Ground-state conditions on ⟨Z⟩ for the mixed-field Ising antiferromagnet on the kagome lattice with centred hexagons, J = (1, 0.2), g = 0.8, h = 1.5

Spins 1/2 with Pauli matrices X, Y, Z sit on the infinite kagome lattice with centred hexagons. Its 2D cell has four sites (A1 to A3, B), and A2(0,1) is A2 shifted by (0,1) cells. Each cell's twelve bonds form two symmetry classes:
class 1, J₁ = 1: A1–A2, A1–A2(0,1), A1–A3, A1–A3(−1,1), A2–A3, A2–A3(−1,0) (making a connected net)
class 2, J₂ = 0.2: A1–B, A1–B(−1,0), A2–B(−1,0), A2–B(0,−1), A3–B, A3–B(0,−1) (spokes, making a connected net)
H = Σ J ZᵢZⱼ − h Σ Xᵢ − g Σ Zᵢ counts each bond once, with g = 0.8 and h = 1.5. Bound m(B), the mean of ⟨Z⟩ over the B sites, from both sides, for every periodic state that has the least energy per site, e.

Bounds and ranges are rounded outwards (lower ends down, upper ends up). Widths and percentages come from the printed numbers.

Let z₁, z₂ be the means of ⟨ZZ⟩ over each class, x(A), x(B) those of ⟨X⟩ over each letter's sites and m(A), m(B) those of ⟨Z⟩ over each letter's sites. Then e = 1.5 z₁ + 0.3 z₂ − 1.125 x(A) − 0.375 x(B) − 0.6 m(A) − 0.2 m(B). A ground state is stationary, ⟨[H, O]⟩ = 0 for any local O. It is also stable, ⟨P†[H, P]⟩ ≥ 0, as no local operator P can lower its energy (Bratteli–Kishimoto–Robinson). Both conditions are linear in the state, so they survive averaging over symmetries.

Call B site 0 and its neighbours A1, A3, A1(1,0), A2(1,0), A2(0,1), A3(0,1) sites 1 to 6. Then
  [H, Z₀]/2i = 1.5 Y₀
  [H, Y₀]/2i = 0.8 X₀ − 1.5 Z₀ − 0.2 X₀Z₁ − 0.2 X₀Z₂ − 0.2 X₀Z₃ − 0.2 X₀Z₄ − 0.2 X₀Z₅ − 0.2 X₀Z₆
For P = aZ₀ + ibY₀, stability reads a²(1.5 x(B)) + 2ab(1.5) + b²(0.8 m(B) + 1.5 x(B) − 1.2 z₂) ≥ 0 for all real a and b. In particular a = ±b gives 3x(B) + 0.8 m(B) − 1.2 z₂ + 3 ≥ 0 and 3x(B) + 0.8 m(B) − 1.2 z₂ − 3 ≥ 0.
Stationarity of Y₀Z₁, with equivalent strings merged, is
  −0.2 x(B) + 0.8 ⟨X₀Z₁⟩ + 1.5 ⟨Y₀Y₁⟩ − 1.5 z₂ − 0.4 ⟨X₀Z₁Z₂⟩ − 0.2 ⟨X₀Z₁Z₃⟩ − 0.4 ⟨X₀Z₁Z₄⟩ = 0.

Any state bounds e from above. These repeat a unit along the given cell vectors, perhaps with commuting or disjoint gates on top, so that interval arithmetic can evaluate them on the infinite lattice.
optimized unit | repeated by | e ≤
twelve unentangled spins | (1,1) (1,−2) | −1.6249
four spins with 12 commuting gates exp(−iθSᶻSᶻ), one a bond, in local axes | (1,0) (0,1) | −1.7440
one 16-site and four 1-site clusters | (2,−3) (1,1) | −1.7200
one 16-site cluster joined by three 4-site gates | (2,0) (0,2) | −1.7556

The matrix ⟨P†Q⟩ over any list of operators is positive semidefinite in every state. A ground state averaged over symmetries keeps its energy, so entries can be equated under translations and 12 point operations, and many vanish or coincide by spin symmetries and time reversal. Optimizing over the remaining entries, or moments, is a semidefinite program, whose dual certificate is verified in interval arithmetic. Lists are centred on A1 and B, with 1 included, and reach is the sum of an operator's sites' distances from the centre, in bonds. This positivity uses X, Y, Z to reach 2 (57+57); H's own bond strings to reach 4 (42+42); other Pauli strings on bonds to reach 2 (96+96). Stability uses X, Y, Z to reach 1 (21+21); bond strings to reach 1 (54+54). The equations come from those short products O of two listed operators whose commutator needs no new moment. Each row minimizes and maximizes m(B), and also e where no trial energy is assumed.
row | constraints | moments | equations | m(B) | width, of the possible 2 | e | seconds for m(B)
1 | positivity, and e at most the unentangled state's | 1117 | 0 | −0.443 to 0.959 | 70% | ≥ −1.7695 | 5
2 | positivity, and e at most the best trial state's | 1117 | 0 | 0.147 to 0.623 | 24% | ≥ −1.7695 | 5
3 | positivity and stationarity, with no trial state | 1117 | 46 | −0.792 to 0.791 | 79% | −1.7694 to 2.8899 | 3
4 | row 3, and stability for P on one site | 1117 | 46 | 0.350 to 0.441 | 4.6% | −1.7694 to −1.5893 | 5
5 | row 3, and stability for sums of one-site operators | 1117 | 46 | 0.365 to 0.426 | 3.1% | −1.7694 to −1.6733 | 4
6 | row 5, with bond strings in those sums | 1263 | 89 | 0.385 to 0.413 | 1.4% | −1.7694 to −1.7388 | 7
7 | row 6 without stationarity | 1263 | 0 | 0.378 to 0.418 | 2.0% | −1.7695 to −1.7338 | 8
8 | row 6, and e at most the best trial state's | 1263 | 89 | 0.387 to 0.412 | 1.3% | ≥ −1.7694 | 8
9 | row 8 with longer lists | 3267 | 116 | 0.392 to 0.408 | 0.80% | ≥ −1.7674 | 64

Row 9 takes products of spins two steps apart to reach 2 (189+189) for positivity. The trial energy alone (row 2) leaves a window of 0.476, stability and stationarity alone (row 6) leave 0.028, and together (row 8) they leave 0.025. With no wavefunction at all, the conditions prove e ≤ −1.7388, which beats the unentangled state but not the best one.

The rows' certificates aren't printed. Row 9 gives the best lower bound on e, and a trial state the best upper one. So −1.7674 ≤ e ≤ −1.7556, which is 0.1307 to 0.1425 below the unentangled state's −1.6249. Diagonalizing 16 sites with periods (2,−2) (1,1) gives an uncertified −1.7681, which the lower bound rules out for the infinite lattice.
The result is 0.392 ≤ m(B) ≤ 0.408, from row 9. The unentangled state has 0.371, which is ruled out, and the best trial state has 0.404. Row 8 also bounds other symmetry-averaged means:
mean | proved range
z₁ | −0.222 to −0.182
z₂ | −0.019 to 0.021
x(A) | 0.835 to 0.892
ZZ on A1–A2(1,0) (2 steps apart) | −0.041 to 0.229
ZZ on A1–B(0,−1) (2 steps apart) | 0.042 to 0.122
ZZ on A1–A2(−1,0) (3 steps apart) | −0.153 to 0.128

At other fields, row 6 needs no trial state to give:
h | m(B) | e | width of e's range, relative to its lower end
0.5 | 0.448 to 0.840 | −1.0088 to −0.8168 | 19%
1 | 0.455 to 0.574 | −1.3522 to −1.2776 | 5.5%
2 | 0.313 to 0.320 | −2.2192 to −2.2061 | 0.59%
2.5 | 0.259 to 0.262 | −2.6858 to −2.6793 | 0.24%
3.5 | 0.192 to 0.193 | −3.6437 to −3.6416 | 0.058%